Laser alignment of diiodomethane at 5 GW/cm²

Treat diiodomethane (SMILES ICI) as a rigid rotor with polarizabilities 17.75, 10.81 and 10.17 Å³ along its principal axes of inertia a, b and c (B3LYP/def2-SVPD), in a linearly polarized, nonresonant laser. With no angular momentum about the polarization, a state is a function of the polarization's direction n = (x, y, z) in that frame. In GHz, with L = −i n×∇ on the unit sphere, rounded rotational constants, a coupling of 0.3163 per Å³·GW/cm² and an isotropic shift dropped,

H = 22.63 L_x² + 0.5875 L_y² + 0.5748 L_z² − 12x² − y².

Ignoring nuclear spin, bound the ground level E, the distance δ to the lowest level that is odd under n → −n, and the alignment ⟨x²⟩. All claims are about this model, not about experiment.

Bounds, including derived ones, are rounded outwards (lower ones down, upper ones up). Percentages come from the printed numbers.

Write X = x², Y = y² and Z = z², so that X + Y + Z = 1. Since ‖(iL_x − w·yz)ψ‖² ≥ 0, L_x² ≥ w(Z − Y) − w²YZ for any real w, and cyclically for the other axes. The choices w = (−0.016, 3.86, −3.84) give

22.63 L_x² ≥ −0.36208(Z − Y) − 0.00579328YZ,
0.5875 L_y² ≥ 2.26775(X − Z) − 8.753515ZX,
0.5748 L_z² ≥ −2.207232(Y − X) − 8.47577088XY,

so H ≥ U ≈ −7.525X − 2.8452Y − 2.6298Z − 0.0058YZ − 8.7535ZX − 8.4758XY. A quadratic on a triangle is lowest at a corner, or at a stationary point of an edge or of the inside. The corners give −7.5250, −2.8452 and −2.6298, and the stationary points −7.9502 at (0.78, 0, 0.22), −7.9500 at (0.776, 0.224, 0) and −7.9502 at (0.779, 0.009, 0.211). Hence E ≥ −7.951, where the potential alone gives −12.

The table shows what each square is worth, with the other w's optimized again. If the w's add to zero, U is the local energy of the exponential of a quadratic form, as in Barta's method. Slack is the distance to the best upper bound below, −7.47413472, relative to the zero-point energy 4.53.

choice | bound | slack
all three free | −7.951 | 11%
sum zero: (−0.016, 3.9, −3.884) | −7.953 | 11%
without 22.63 L_x² | −7.953 | 11%
without 0.5875 L_y² | −9.03 | 34%
without 0.5748 L_z² | −9.01 | 34%

Here the third free parameter gains almost nothing over Barta's form.

From above, |x|³ has ⟨x²⟩ = 7/9 and energy 1.1623·9/5 − 12·7/9 − 1/9, so E ≤ −7.352, too high by 2.7% of the zero-point energy. To converge, keep the spherical harmonics of one parity up to degree J (Ritz's upper bound), and among the rest replace the potential by −12. That lowers H and leaves only degree J + 2 coupled, while higher degrees lie above 0.5748(J + 4)(J + 5) − 12.

J (even, odd) | E | odd level | δ | time
0, 1 | [−10.5, −4.3] | [−8.8, −6.2] | [−4.5, 4.3] | 9 ms
2, 3 | [−7.71, −7.17] | [−7.464, −7.375] | [−0.30, 0.34] | 10 ms
4, 5 | [−7.477, −7.466] | [−7.4361, −7.4350] | [0.029, 0.042] | 10 ms
6, 7 | [−7.474145, −7.474072] | [−7.4359038, −7.4358993] | [0.038168, 0.038246] | 20 ms
8, 9 | [−7.47413493, −7.47413472] | [−7.435903313, −7.435903302] | [0.0382314, 0.0382317] | 30 ms

This passes the three squares at J = 2. Without the laser δ would be 1.1623, so it is now 0.033 of that. E is concave in the coefficient 12 of −x², with slope −⟨x²⟩. It is at least −7.39749 at 11.9 and −7.55091 at 12.1, and at most −7.47413 midway. So (−7.39749 + 7.47413)/0.1 ≤ ⟨x²⟩ ≤ (−7.47413 + 7.55091)/0.1, and the a axis of diiodomethane has 0.7664 ≤ ⟨x²⟩ ≤ 0.7678. The last Ritz state has means (0.767, 0.117, 0.116) for (X, Y, Z), uncertified.

Gaps and ratios use the printed bounds unless stated. Intermediate decimals and uncertified values are each rounded from full precision.